Young-diagram inequalities for the SU(4) ladder with alternating rungs

For each n ∈ ℤ, the sites aₙ, bₙ, cₙ and dₙ have four states (colours), P swaps two sites, and

H = Σₙ [2 [P(aₙ, cₙ) + P(bₙ, dₙ) + P(cₙ, aₙ₊₁) + P(dₙ, bₙ₊₁)] + 3 P(aₙ, bₙ) + P(cₙ, dₙ)].

Bound the ground-state energy per cell, e, in exact rationals.

Bounds are rounded outwards (lower ones down, upper ones up). The gap and percentages come from the printed bounds.

Averaged over n, let x = ⟨P(aₙ, cₙ) + P(bₙ, dₙ) + P(cₙ, aₙ₊₁) + P(dₙ, bₙ₊₁)⟩/4, y = ⟨P(aₙ, bₙ)⟩ and z = ⟨P(cₙ, dₙ)⟩, so that e = 8x + 3y + z. A block here is two groups of sites, with one coupling inside each and one between them. The sum P(A) of all swaps in a group equals Σ(column − row) over the boxes of its Young diagram, which has at most four rows and is written by row lengths. The swaps across are P(A; B) = P(A ∪ B) − P(A) − P(B), and α⊗β → γ gives the diagrams of A, B and A ∪ B. A block's lowest level, averaged over its images under the lattice's symmetries, is a linear inequality on the means, and a linear program combines these.

Single bonds give x ≥ −1, y ≥ −1 and z ≥ −1, so e ≥ −8 − 3 − 1 = −12. Such blocks of three, four, five or six gain nothing in x, y and z alone.

Bring in the uncoupled p = ⟨P(aₙ, dₙ) + P(bₙ, cₙ) + P(cₙ, bₙ₊₁) + P(dₙ, aₙ₊₁)⟩/4, which must cancel in the end:
- 2P(b₁, c₁; a₁) − P(b₁, c₁) is least for [11]⊗[1] → [111], at 2(−3 + 1) − (−1) = −3, tied with [2]⊗[1] → [21], so 2x + 2y − p ≥ −3.
- 2P(b₁, c₁; d₁) − P(b₁, c₁) is least for [11]⊗[1] → [111], at 2(−3 + 1) − (−1) = −3, tied with [2]⊗[1] → [21], so 2x + 2z − p ≥ −3.
- P(a₁, b₁, a₂, b₂; c₁, d₁) is least for [211]⊗[2] → [2211], at −5 + 2 − 1 = −4, tied with [22]⊗[11] → [2211], [22]⊗[2] → [222] and [31]⊗[11] → [3111], so x + p ≥ −1.
Then e = 2x + (3/2)(2x + 2y − p) + (1/2)(2x + 2z − p) + 2(x + p) ≥ −2 − 9/2 − 3/2 − 2 = −10. An optimal point is x = −1, y = −1/2, z = −1/2, p = 0.

Bring in the uncoupled q = ⟨P(cₙ, cₙ₊₁) + P(dₙ, dₙ₊₁)⟩/2, which must cancel in the end:
- 3P(c₁, b₂, c₂; a₂) − P(c₁, b₂, c₂) is least for [111]⊗[1] → [1111], at 3(−6 + 3) − (−3) = −6, tied with [21]⊗[1] → [211] and [3]⊗[1] → [31], so 6x + 3y − 2p − q ≥ −6.
- P(d₁, a₂, b₂, c₂; c₁, d₂) is least for [211]⊗[2] → [2211], at −5 + 2 − 1 = −4, tied with [22]⊗[11] → [2211], [22]⊗[2] → [222] and [31]⊗[11] → [3111], so x + z + p + q ≥ −2.
Then e = (6x + 3y − 2p − q) + (x + z + p + q) + (x + p) ≥ −6 − 2 − 1 = −9. An optimal point is x = −2/3, y = −1, z = −2/3, p = −1/3, q = −1/3.

All two-group blocks of up to six among seven consecutive sites (ordered a₁, b₁, c₁, d₁, a₂, …), with 10 unknowns, stay at −9. The uncoupled p and q were picked with hindsight, by trying subsets of the means in this program's certificate.

From above, take products of antisymmetrized blocks. A swap is −1 inside one, and between blocks its mean is the chance of equal colours. Periods of 1, 2 and 3 cells were searched.
- Single sites, repeated every cell: give colour 1 to a₁, d₁ and colour 2 to b₁, c₁. Then x = 0, y = 0 and z = 0, so e ≤ 0.
- Pairs, repeated every cell: antisymmetrize a₁b₁ in colours {1, 2} and c₁d₁ in colours {3, 4}. Then x = 0, y = −1 and z = −1, so e ≤ −4.
- Up to four sites, repeated every cell: antisymmetrize a₁b₁c₁d₁ in a singlet. Then x = (−2×1 + 2×1/4)/4 = −3/8, y = −1 and z = −1, so e ≤ −7.

Numerically, weighted clusters of 8 sites certify e ≥ −8.632 (0.5 s for the best cluster tried), and a matrix-product state of bond dimension 32 certifies e ≤ −7.824 (6 s). The gap between the rational bounds −9 and −7 is 2.00, about 18% of the best upper bound's depth below the infinite-temperature energy of 3.

The matrix-product state has x = −0.549, y = −0.863, z = −0.845, p = −0.229 and q = 0.161 (uncertified).